Bounds on the magnetization of the extended Hubbard model on the two-leg ladder with flux π at n = 1

Spin-½ electrons move on an infinite one-dimensional lattice with sites A and B in each cell. Each cell's bonds, with the far end's cell offset in brackets, are of two types:
  α: A–A(1), with t = 1; B–B(1), with t = −1
  β (rungs): A–B, with t = 1.5
Each site has three bonds.

  H = Σ_bonds [−t T_ij + V q_i q_j] + Σ_sites (U/2) q_i²,

with T_ij = Σ_σ (c†_iσ c_jσ + h.c.) and q_i = n_i − 1. Here V = 3 and U = 5. There is n = 1 electron per site. Let m be twice the total Sᶻ per site, and e(m) the lowest energy per site at that m. How large can m be in a ground state, with and without a field term −b m?

Bounds are rounded outwards (lower ones down, upper ones up), and the lines' intercepts down; a tiny safety margin can shift even round values. Percentages come from the printed numbers, and the percentage of saturation is rounded up.

Lower bounds come from Anderson's argument. In a symmetry-averaged state equivalent terms have equal means, so one cell of H − 2bSᶻ has the same mean as any cluster operator h with the same total coefficient for each type of term. That mean is at least the lowest level of h over all particle numbers. All sites are equivalent. Symmetries may change signs of c, so within a type a hopping on a bond of opposite t counts with a minus sign. The coefficients are optimized on the sites A0 A1 B1 A2, and then on A0 B0 A1 B1 A2 B2 A3, there with T_ij and S_i·S_j allowed on further pairs (S_i the spin at i), in 5 s a point. Sites are named by position, so B1 is site B of cell 1. Upper bounds are from matrix-product states of bond dimension up to 56. The gap between the two is given relative to the energy 2.428 that the lowest trial state gains over uncorrelated sites, filled at random so as to minimize just the on-site terms. These have energy 0.

At m = 1/4, with sites numbered from 1 as listed, the coefficients on four sites, at b = 2.58, round to
  h = −2(T_12 + T_24)/2 − 1.5 T_23 + 1.56(q_1² + q_4²)/2 + 2.94 q_2² + 0.5 q_3² + 6(q_1 q_2 + q_2 q_4)/2 + 3 q_2 q_3 − 2.41(Sᶻ_1 + Sᶻ_4)/2 − 5.42 Sᶻ_2 − 2.49 Sᶻ_3.
With 0, 1, 2, … electrons the lowest levels are about 14.00, −1.06, −5.480, −5.08, −5.481, −5.08, −5.480, −1.06, 14.00. The proved minimum gives e ≥ [−5.4814 + 2.58 × 0.5]/2 ≥ −2.096.

At m = 3/4, the coefficients on four sites, at b = 2.81, round to
  h = −2(T_12 + T_24)/2 − 1.5 T_23 + 0.79(q_1² + q_4²)/2 + 3.85 q_2² + 0.36 q_3² + 6(q_1 q_2 + q_2 q_4)/2 + 3 q_2 q_3 − 3.08(Sᶻ_1 + Sᶻ_4)/2 − 5.57 Sᶻ_2 − 2.59 Sᶻ_3.
The levels are about 14.00, −2.00, −5.618, −5.23, −5.620, −5.23, −5.618, −2.00, 14.00. The proved minimum gives e ≥ [−5.6201 + 2.81 × 1.5]/2 ≥ −0.703.

The table's other lower bounds, including all those on 7 sites, come from separate certificates that are not shown. Unless stated otherwise, what follows uses the better lower bound in each row. Full polarization is m = 1. Each certificate holds at every m, as a line of slope b below e(m).
m | lower bound, 4 sites | lower bound, 7 sites | upper bound | gap | the better bound's line
0 | −2.513 | −2.440 | −2.428 | 0.49% | −2.44 − 0.002m
1/4 | −2.096 | −1.854 | −1.560 | 12% | −2.472 + 2.471m
1/3 | −1.873 | −1.648 | −1.283 | 15% | −2.472 + 2.471m
1/2 | −1.405 | −1.236 | −0.906 | 14% | −2.472 + 2.471m
2/3 | −0.937 | −0.824 | −0.567 | 11% | −2.472 + 2.471m
3/4 | −0.703 | −0.618 | −0.428 | 7.8% | −2.472 + 2.471m
The fully polarized state is a single product state, with e(1) = 0 exactly.

Without a field, no line may lie above a trial energy at the ground state's m. Here the state with m = 0 reaches −2.428, so m ≤ (−2.428 + 2.472)/2.471 ≤ 0.02. That is 2% of saturation at most. By convexity and spin reversal e(0) is the minimum, so full polarization costs at least 0.000 + 2.428 = 2.428 and at most 0.000 + 2.440 = 2.44 per site. To beat the state with m = 0, saturation needs b ≥ (0.000 + 2.428) ≥ 2.428.

In a field, m minimizes e − bm. A line a + sm and a trial value Φ of e − bm then require a + (s − b)m ≤ Φ.
  At b = 0.5 the state with m = 0 reaches −2.428, so m ≤ (−2.428 + 2.472)/(2.471 − 0.5) ≤ 0.03.
  At b = 1 the state with m = 0 reaches −2.428, so m ≤ (−2.428 + 2.472)/(2.471 − 1) ≤ 0.03.
  At b = 1.5 the state with m = 0 reaches −2.428, so m ≤ (−2.428 + 2.472)/(2.471 − 1.5) ≤ 0.05.
  At b = 2 the state with m = 0 reaches −2.428, so m ≤ (−2.428 + 2.472)/(2.471 − 2) ≤ 0.10.

Convexity also brackets the field that holds a given m between chords:
  m = 1/4: b ≥ (−1.854 + 2.428)/0.25 ≥ 2.29 and b ≤ (0.000 + 1.854)/0.75 ≤ 2.48
  m = 1/3: b ≥ (−1.648 + 2.428)/(1/3) ≥ 2.34 and b ≤ (0.000 + 1.648)/(2/3) ≤ 2.48
  m = 1/2: b ≥ (−1.236 + 2.428)/0.5 ≥ 2.38 and b ≤ (0.000 + 1.236)/0.5 ≤ 2.48
  m = 2/3: b ≥ (−0.824 + 2.428)/(2/3) ≥ 2.40 and b ≤ (0.000 + 0.824)/(1/3) ≤ 2.48
  m = 3/4: b ≥ (−0.618 + 2.428)/0.75 ≥ 2.41 and b ≤ (0.000 + 0.618)/0.25 ≤ 2.48